Weighted clusters for the spin-1/2 XXZ model on the frustrated bilayer triangular lattice, J = (1, 0.5, 0.2), Δ = −0.25

Spins 1/2 sit on the infinite frustrated bilayer triangular lattice. Its 2D cell has two sites (A1, A2), and A1(1,0) is A1 shifted by (1,0) cells. Each cell's 13 bonds form three symmetry classes:
class 1, J₁ = 1: A1–A1(1,0), A1–A1(0,1), A1–A1(1,−1), A2–A2(1,0), A2–A2(0,1), A2–A2(1,−1) (in a layer, making separate nets)
class 2, J₂ = 0.5: A1–A2 (rungs, making dimers)
class 3, J₃ = 0.2: A1–A2(1,0), A1–A2(−1,0), A1–A2(0,1), A1–A2(0,−1), A1–A2(1,−1), A1–A2(−1,1) (diagonals between the layers, making a connected net)
H = Σ J (SˣᵢSˣⱼ + SʸᵢSʸⱼ + Δ SᶻᵢSᶻⱼ) counts each bond once, with Δ = −0.25 and ħ = 1. Bound the ground-state energy per site, e.

Bounds are rounded outwards (lower ones down, upper ones up). Gaps and percentages come from the printed numbers.

Let t₁, t₂, t₃ be the means of ⟨SˣSˣ + SʸSʸ⟩ over each class and z₁, z₂, z₃ those of ⟨SᶻSᶻ⟩ over each class. Then e = 3t₁ + 0.25 t₂ + 0.6 t₃ − 0.75 z₁ − 0.0625 z₂ − 0.15 z₃. One bond splits by its total Sᶻ, with levels −0.4375, 0.5625, −0.0625 in class 1; −0.21875, 0.28125, −0.03125 in class 2; −0.0875, 0.1125, −0.0125 in class 3. Term by term, e ≥ −3 × 0.4375 − (1/2) × 0.21875 − 3 × 0.0875 > −1.6844.

Any state bounds e from above. These repeat a unit along the given cell vectors, perhaps with commuting or disjoint gates on top, so that interval arithmetic can evaluate them on the infinite lattice.
optimized unit | repeated by | e ≤
six unentangled spins | (1,1) (1,−2) | −0.3875 + 10⁻⁶
six spins with 39 commuting gates exp(−iθSᶻSᶻ), one a bond, in local axes | (1,1) (1,−2) | −0.3965
two 12-site clusters | (3,0) (2,−4) | −0.3920
two 12-site clusters joined by five 4-site and one 2-site gate | (3,0) (2,−4) | −0.3950

For Anderson's cluster bound, spread one cell's total couplings, 6 for t₁, 0.5 for t₂, 1.2 for t₃, −1.5 for z₁, −0.125 for z₂ and −0.3 for z₃, over the matching terms in a cluster, to make an operator W. Averaged over its symmetry copies, ⟨W⟩ = 2e in the ground state, so e ≥ λ/2 for its lowest eigenvalue λ. The weights can be tuned, and other terms added with weights that cancel over equivalent places, since neither changes that average. These are six of 50 clusters tried with tuned weights, each the best trade-off of bound and simplicity in its size range, except V, picked as a weaker contrast:
I, a 5-site simplex: A1, A2, A1(1,0), A2(1,0), A2(0,1)
II, a 5-site simplex with two of its 19 neighbours: A1, A2, A1(1,0), A2(1,0), A2(0,1), A2(1,1), A2(−1,1)
III, a triangle with six of its 17 neighbours: A1, A2, A2(1,0), A2(0,1), A2(1,−1), A1(0,1), A1(1,−1), A2(0,−1), A2(−1,1)
IV, a class-1 bond with ten of its 18 neighbours: A1, A1(1,0), A2, A2(1,0), A1(0,1), A1(1,−1), A2(0,1), A2(1,−1), A1(0,−1), A1(1,1), A1(−1,1), A1(2,−1)
V, a 6-site simplex with six of its 18 neighbours: A1, A2, A1(1,0), A1(0,1), A2(1,0), A2(0,1), A1(1,1), A1(1,−1), A1(−1,1), A2(1,1), A2(1,−1), A2(−1,1)
VI, a class-2 bond with its twelve neighbours: A1, A2, A1(1,0), A1(−1,0), A1(0,1), A1(0,−1), A2(1,0), A2(−1,0), A2(0,1), A2(0,−1), A1(1,−1), A1(−1,1), A2(1,−1), A2(−1,1)

The table has certified lower bounds on e, with the number of free weights in brackets. The gap is from a row's best bound to the best trial state's energy, relative to that energy's magnitude, 0.3965.
cluster | sites | bonds by class | equal weights | tuned weights | added pair terms | added four-site terms | gap | seconds
I | 5 | 4+2+4 | −0.6570 | −0.4886 (6) | none free | −0.4886 (12) | 23% | 0.1
II | 7 | 8+2+6 | −0.6166 | −0.4565 (12) | none free | −0.4434 (55) | 12% | 0.3
III | 9 | 11+3+11 | −0.6291 | −0.4400 (22) | −0.4387 (28) | not run | 11% | 0.8
IV | 12 | 18+4+18 | −0.5061 | −0.4233 (20) | −0.4219 (30) | not run | 6.4% | 6
V | 12 | 18+6+18 | −0.4479 | −0.4408 (6) | none free | −0.4405 (89) | 11% | 4
VI | 14 | 24+7+24 | −0.5011 | −0.4189 (6) | none free | not run | 5.6% | 4
On VI, tuned weights close 79% of the gap from −0.5011 and added pair terms none. The 9 sites of III beat the 12 of V by 0.0018.

Number the sites of II from 1 to 7. Each row's terms share its weight evenly.
for | terms | equal weight | mean in a ground state of that W | tuned weight
t₁ | 1–3 | 0.75 | −0.490 | 0.102
t₁ | 2–4 | 0.75 | −0.433 | 0.516
t₁ | 2–5, 4–5 | 1.5 | −0.023 | 2.592
t₁ | 2–7, 4–6 | 1.5 | −0.119 | 1.301
t₁ | 5–6, 5–7 | 1.5 | −0.303 | 1.489
t₂ | 1–2, 3–4 | 0.5 | 0.017 | 0.5
t₃ | 1–4, 2–3 | 0.4 | −0.017 | 0.484
t₃ | 1–5, 3–5 | 0.4 | −0.0003 | 0.674
t₃ | 1–7, 3–6 | 0.4 | −0.053 | 0.042
z₁ | 1–3 | −0.1875 | −0.241 | −0.007
z₁ | 2–4 | −0.1875 | −0.192 | −0.203
z₁ | 2–5, 4–5 | −0.375 | −0.029 | −0.999
z₁ | 2–7, 4–6 | −0.375 | −0.030 | −0.256
z₁ | 5–6, 5–7 | −0.375 | −0.118 | −0.035
z₂ | 1–2, 3–4 | −0.125 | 0.003 | −0.125
z₃ | 1–4, 2–3 | −0.1 | −0.001 | −0.165
z₃ | 1–5, 3–5 | −0.1 | −0.004 | −0.168
z₃ | 1–7, 3–6 | −0.1 | −0.002 | 0.033
Equal weights let t₁ be −0.490 on 1–3 but −0.023 on the equivalent 2–5. Tuning gives these two terms the weights 0.10 and 1.3, and both means become −0.161 in a mixture of the tuned W's lowest states. For total Sᶻ = 1/2, 3/2, 5/2, 7/2, W's lowest levels are −0.9130, −0.9128, −0.8484, −0.4813. With these rounded weights, interval Cholesky factorization proves W ≥ −0.9130, so e ≥ −0.4565.

The best lower bound is the table's entry for VI with tuned weights, whose certificate isn't printed. So −0.4189 ≤ e ≤ −0.3965, which is 0.0090 to 0.0314 below the unentangled state's −0.3875. Diagonalizing 16 sites with periods (3,−2) (1,2) gives an uncertified −0.3394, which the upper bound rules out for the infinite lattice.
uncertified mean | optimum of cluster VI | best trial state | difference × coefficient in e
t₁ | −0.1478 | −0.1300 | 0.0534
t₂ | 0.1046 | 0.2238 | 0.0298
t₃ | −0.0626 | −0.1201 | −0.0345
z₁ | −0.0479 | −0.0145 | −0.0251
z₂ | 0.0114 | 0.0196 | −0.0005
z₃ | −0.0046 | −0.0004 | −0.0006
The last column adds up to 0.0225, which differs from cluster VI's gap of 0.0224 owing to rounding.

Retuning cluster IV, without added terms, at other values of Δ gives these bounds, beside some of its uncertified means:
Δ | e ≥ | z₁ | z₂ | z₃
−0.85 | −0.8182 | 0.25 | 0.25 | 0.25
−0.65 | −0.6257 | 0.25 | 0.25 | 0.25
−0.45 | −0.4332 | 0.25 | 0.25 | 0.25
−0.05 | −0.4573 | −0.06 | 0.01 | −0.01
0.15 | −0.4950 | −0.06 | 0.01 | −0.01
0.55 | −0.5772 | −0.07 | 0.01 | −0.01
Used as a trial state at another Δ, the original ground state has energy e + (3z₁ + 0.25 z₂ + 0.6 z₃)(Δ + 0.25), which can't be below that row's bound. Since e ≤ −0.3965, Δ = 0.55 gives 3z₁ + 0.25 z₂ + 0.6 z₃ ≥ (−0.5772 + 0.3965)/0.8 ≥ −0.226 and Δ = −0.45 gives 3z₁ + 0.25 z₂ + 0.6 z₃ ≤ (−0.4332 + 0.3965)/(−0.2) ≤ 0.184.